Stark shift of (Z)-1,2-dibromoethylene at 40 kV/cm

Treat (Z)-1,2-dibromoethylene (SMILES Br/C=C\Br) as a rigid rotor with principal axes a, b and c, ignoring nuclear spin. Its calculated dipole (B3LYP/def2-SVPD) is 1.6 D along the b axis. With no angular momentum about the field, a state is a function of the field's direction n = (x, y, z) in the frame (a, b, c). In GHz, with its rounded rotational constants, a coupling of 0.5034 per D·kV/cm and L = −i n×∇ on the unit sphere,

H = 8.65 L_x² + 0.986 L_y² + 0.885 L_z² − 32.2y.

Bound its lowest eigenvalue E, and how well 40 kV/cm orients the dipole. All claims are about this model, not about experiment.

Bounds, including derived ones and any figure marked "at least", are rounded outwards (lower ones down, upper ones up). Gaps and percentages come from the printed bounds.

The field term alone gives E ≥ −32.2. To use the kinetic energy, take Barta's bound E ≥ min Hψ/ψ with ψ = exp(k·n). The linear part of this local energy is (9.535k_y − 32.2)y, when k_x = k_z = 0, and the rest is −8.65(n×k)_x² − 0.986(n×k)_y² − 0.885(n×k)_z². Cancelling the linear part, with k ≈ (0, 3.38, 0), proves E ≥ −98.7, worse than before. The better choice k = (0, 1.2, 0) has

Hψ/ψ ≈ −20.758y − 1.274x² − 12.456z².

Add 12.46(x² + y² + z² − 1), which is zero, and complete the squares:

11.19x² + 12.46(y − 0.833)² + 0.004z² − 21.106.

Done in exact fractions, this gives E ≥ −21.11.

From above, k = (0, 1.8, 0) has |⟨n⟩| = coth 2|k| − 1/(2|k|) = 0.723717, with |k| = 1.80000, and energy (0.723717/1.80000)(4.7675·1.8² − 32.2·1.8). Hence E ≤ −17.09.

For a convergent ladder, keep the spherical harmonics up to J, and within the rest replace the field term by its minimum, −32.2. That lowers H and leaves only shell J + 1 coupled; higher shells lie above 0.885(J + 2)(J + 3) − 32.2. At J = 0 the coupled levels solve E = −32.2²/[3(−22.67 − E)], the rest of shell 1 lies at −30.33 and −22.56, and the bound is the least of all these.

J | lower | Ritz (upper) | gap/|E| | time
0 | −34 | 0 | 189% | 5 ms
1 | −30 | −14 | 89% | 5 ms
2 | −24.6 | −17.3 | 41% | 5 ms
3 | −19.1 | −17.9 | 6.7% | 6 ms
4 | −18.032 | −17.999 | 0.18% | 7 ms
5 | −18.0119 | −18.0102 | 0.0094% | 8 ms
6 | −18.011052 | −18.010990 | 0.00034% | 10 ms
7 | −18.011028 | −18.011025 | 1.7×10⁻⁵% | 10 ms

So the exponentials miss E by 17% from below and 5.1% from above, and the ladder passes them at J = 3 and J = 2. Second-order perturbation theory, −(32.2²/9.535)/3 = −36.2, is too low by at least 18. Harmonic libration about the field, with quanta 7.549 and 23.60, gives half their sum less 32.2, or −16.63, too high by at least 1.3.

E is concave in the field, and its slope against the relative field is −32.2⟨cos⟩, for the angle between dipole and field. At 39.6 and 40.4 kV/cm it is at least −17.76799 and −18.25448, against at most −18.01102 midway. So (−17.76799 + 18.01102)/0.01 ≤ 32.2⟨cos⟩ ≤ (−18.01102 + 18.25448)/0.01, and for (Z)-1,2-dibromoethylene ⟨cos⟩ lies in [0.7547, 0.7561]. The next eigenvalue of this H, 1.871 above E without a field, lies in [−11.28173, −11.28169] by the last row's matrices, which is 6.72929 to 6.72934 above it.

Gaps and ratios use the printed bounds unless stated. Intermediate decimals and uncertified values are each rounded from full precision, but the libration estimate uses the printed ones. The comparisons with E use the table's best bounds, which are tighter than the worked exponentials'.